The fourth heavy-hole miniband of a Ge/SiGe superlattice with six layers in 19.3 nm

At zero in-plane momentum, a heavy hole's envelope u(z) has H = −(d/dz) p (d/dz) + V, with p = (38.1/m) meV nm² for a relative mass m. These model layers repeat without end:

layer | material | d (nm) | V (meV) | m
1 | Si0.3Ge0.7 | 1.5 | 210 | 0.22
2 | Ge | 5 | 0 | 0.2
3 | Si0.3Ge0.7 | 0.8 | 210 | 0.22
4 | Ge | 5 | 0 | 0.2
5 | Si0.3Ge0.7 | 2 | 210 | 0.22
6 | Ge | 5 | 0 | 0.2

Enclose miniband 4 for all Bloch vectors, in meV.

All bounds are rounded outwards (lower ones down, upper ones up). Widths, gaps and percentages come from the printed bounds.

A free (Neumann) cut lets u jump, so it can only lower the levels. A hard (Dirichlet) one forces u = 0, and can only raise them. Neither leaves any dependence on the Bloch vector. Cutting all six interfaces leaves boxes with levels V + p(jπ/d)², from j = 0 if free and j = 1 if hard. Here p ≈ 173.2, 190.5, 173.2, 190.5, 173.2, 190.5 and pπ²/d² ≈ 760, 75.2, 2671, 75.2, 427, 75.2. Rounded outwards, the free levels start 0, 0, 0, 75, 75 and the hard ones 76, 76, 76, 301, 301.

Cutting through the middles of layers 1, 3 and 5 leaves three wells.

between layers | lowest free levels ≥ | lowest hard levels ≤
1 and 3 | 25.2, 111.6, 270.8 | 50.7, 202.7
3 and 5 | 26.5, 115.0 | 48.7, 194.0
5 and 1 | 31.2, 121.1 | 44.8, 178.4, 398.5

Sorted, these put miniband 4 in [111.6, 178.4] and miniband 5 above 115.0, which doesn't separate them.

Each level is certified by a count. A layer's solution with end values u and w gives ⟨H − E⟩ = a(u² + w²) − 2buw, where q = √(|E − V|/p), a = pq cot qd and b = pq/sin qd (hyperbolic if E < V). Adding these forms gives an exact Schur complement, a cyclic matrix in which neighbouring interfaces couple by −b (the last by +b if u is antiperiodic). So the levels below E number Σ ⌊qd/π⌋, over layers with E > V, plus that matrix's negative pivots (Wittrick–Williams).

By Floquet theory the bottom of miniband 4 is the fourth antiperiodic level. At E = 115.6, with p and q unrounded in the later columns:

layer | E − V | q | qd | a | b
1 | −94.4 | 0.7383 | 1.107 | 159.197 | 94.843
2 | 115.6 | 0.7790 | 3.895 | 158.227 | −216.927
3 | −94.4 | 0.7383 | 0.591 | 241.084 | 204.385
4 | 115.6 | 0.7790 | 3.895 | 158.227 | −216.927
5 | −94.4 | 0.7383 | 1.477 | 141.937 | 61.625
6 | 115.6 | 0.7790 | 3.895 | 158.227 | −216.927

From the interface before layer 1, the diagonal is 317.424, 317.424, 399.311, 399.311, 300.164, 300.164 and the corner entry −216.927. These rounded entries have pivots 317, 289, 237, 223, 88.9, 1.1, of the same signs as the exact ones, so the count is 3 + 0 = 3 and the bottom is above 115.6.

The top of miniband 4 is the fourth periodic level. At E = 124.9:

layer | E − V | q | qd | a | b
1 | −85.1 | 0.7010 | 1.051 | 155.17 | 96.64
2 | 124.9 | 0.8097 | 4.049 | 120.66 | −195.84
3 | −85.1 | 0.7010 | 0.561 | 238.71 | 205.53
4 | 124.9 | 0.8097 | 4.049 | 120.66 | −195.84
5 | −85.1 | 0.7010 | 1.402 | 137.05 | 63.61
6 | 124.9 | 0.8097 | 4.049 | 120.66 | −195.84

From the interface before layer 1, the diagonal is 275.83, 275.83, 359.37, 359.37, 257.71, 257.71 and the corner entry 195.84. These rounded entries have pivots 276, 242, 201, 149, 0.42, −226, of the same signs as the exact ones, so the count is 3 + 1 = 4 and the top is below 124.9.

Bisecting on the same count gives the levels for each choice of cut:

cut at | bottom ≥ | top ≤ | excess over the last row's width | time
every interface | 75 | 301 | 2367% | –
every barrier | 111.6 | 178.4 | 629% | 0.6 s
middle of layer 1 only | 115.0 | 129.1 | 54% | 72 ms on average
middle of layer 2 only | 49.4 | 127.6 | 754% | –
middle of layer 3 only | 115.5 | 136.4 | 128% | –
middle of layer 4 only | 49.9 | 132.6 | 803% | –
middle of layer 5 only | 115.4 | 125.7 | 12% | –
middle of layer 6 only | 48.4 | 136.7 | 864% | –
no cut | 115.65 | 124.81 | – | 68 ms

The free cut in layer 1 loses about 0.65 at the bottom. Adding γu² just after it and subtracting γu² just before it changes nothing in the uncut crystal, but makes the bound 115.48 at γ = 10, 115.65 at γ = 20 and 114.77 at γ = 41 meV nm. These γ are chosen from the uncut crystal's edge state, as about half, once and twice its p(du/dz)/u ≈ 20.3 there.

With no cut, the bottom is also at most 115.66 and the top at least 124.80, so the width lies in [9.14, 9.16]. Miniband 3 ends in [48.25, 48.26], so the gap below lies in [67.39, 67.41]. Miniband 5 starts in [136.98, 136.99], so the gap above lies in [12.17, 12.19].